9 repelling beads joined by 11 springs

Classical beads a to i move in a plane. Each of the springs ab, bc, bg, cd, cg, ch, de, ef, fg, gh, hi has the energy r²/2, and each of the 36 pairs of beads adds 1/r², r being their distance. Springs can cross. Enclose the lowest energy E₀.

Bounds are rounded outwards (lower ones down, upper ones up), the best c down, and energies in other dimensions up. Unless stated otherwise, gaps come from the printed bounds.

For any w > 0, 1/r² ≥ m(w) − wr²/2 with m = √(2w), and equality at w = 2/r⁴. Giving each pair a weight w leaves Σ m(w) plus a quadratic form in the positions, with the matrix Ω = L − L(w), where L is the springs' graph Laplacian and L(w) that of the weights. So Ω ⪰ 0 proves E₀ ≥ Σ m(w).

Equal weights. The degrees are 1, 3, 4, 2, 2, 2, 4, 3, 1, and det(λ − L) = λ(λ² − 4λ + 2)²(λ² − 7λ + 9)². Its lowest nonzero root, 0.5858, must cover the eigenvalue 9w of L(w), so w = 0.06508 (rounded down) and E₀ ≥ 12.98.

Paths. There are 11, 14, 8, 3 pairs at graph distances D = 1, 2, 3, 4. Try w = c/D⁴. By Cauchy–Schwarz a pair's r² is at most D times the sum of r² along a shortest path, so it loads each spring there by c/D³, shared equally among such paths. The loads, divided by c, are
cd fg: 1 + 4/8 + 3/27 + 1/64 = 1.6267
bc bg ch gh: 1 + (5/2)/8 + (5/2)/27 + 1/64 = 1.4207
ab hi: 1 + 2/8 + 3/27 + 2/64 = 1.3924
de ef: 1 + 2/8 + 1/27 + 1/64 = 1.3027
cg: 1 + 2/8 = 1.25
Loads up to 1 keep Ω ⪰ 0, so c ≈ 0.6147. The unrounded c gives m ≈ 1.1088, 0.2772, 0.1232, 0.0693 and E₀ ≥ 17.27. Testing Ω directly allows c = 0.7136, for 18.60.

Free weights. E is convex in the Gram matrix of the beads, so its minimum in 8 dimensions is easy to find, and its unrounded distances give the best w, here rounded down.
pairs | D | r | w | m | r in 2D
ab hi | 1 | 1.307 | 0.685 | 1.1705 | 1.31
bc bg ch gh | 1 | 1.343 | 0.615 | 1.1091 | 1.12–1.71
cd fg | 1 | 1.417 | 0.495 | 0.9950 | 1.41
cg | 1 | 1.193 | 0.985 | 1.4036 | 1.05
de ef | 1 | 1.309 | 0.681 | 1.1670 | 1.29
ac ag ci gi | 2 | 2.580 | 0.0451 | 0.3003 | 2.34–3.02
bd bf dh fh | 2 | 2.465 | 0.0541 | 0.3289 | 2.43–3.01
bh | 2 | 2.022 | 0.119 | 0.4879 | 1.60
ce eg | 2 | 2.257 | 0.0771 | 0.3927 | 2.25
cf dg | 2 | 2.106 | 0.101 | 0.4494 | 2.01
df | 2 | 2.035 | 0.116 | 0.4817 | 1.96
ad af di fi | 3 | 3.592 | 0.012 | 0.1549 | 3.42–4.31
ah bi | 3 | 3.191 | 0.0192 | 0.1960 | 2.71
be eh | 3 | 3.003 | 0.0245 | 0.2214 | 3.36
ae ei | 4 | 4.128 | 0.00688 | 0.1173 | 4.53
ai | 4 | 4.192 | 0.00647 | 0.1138 | 3.49
Ω has the diagonal 0.168, 0.814, 1.022, 0.475, 0.421, 0.475, 1.022, 0.814, 0.168, and exact elimination finds only the positive pivots 0.168, 0.224, 0.607, 0.177, 0.04, 0.008, 0.02, 0.006. So E₀ ≥ 19.47. Weights of 14 digits (<0.01 s) give 19.49, and with the best of 150 descents in 2D,
19.49 ≤ E₀ ≤ 20.27.

Relative to the upper bound, the gap is 36% with equal weights, 15% with paths, 8.2% with the best c and 3.8% with free weights. The relaxed optimum spans 3 dimensions (numerically), with Σx² = 13.0, 10.8, 2.78 along its principal axes. The trial has Σx² = 18.5, 9.86. Of the gap, from unrounded values, 11.2% is the quadratic form Ω, and the tangents lose 88.8%, led by the rows of bc (54.3%), bh (6.9%) and bd (6.8%). The best energies found in 1D (29.09) and in 3D (19.50) obey the same bound.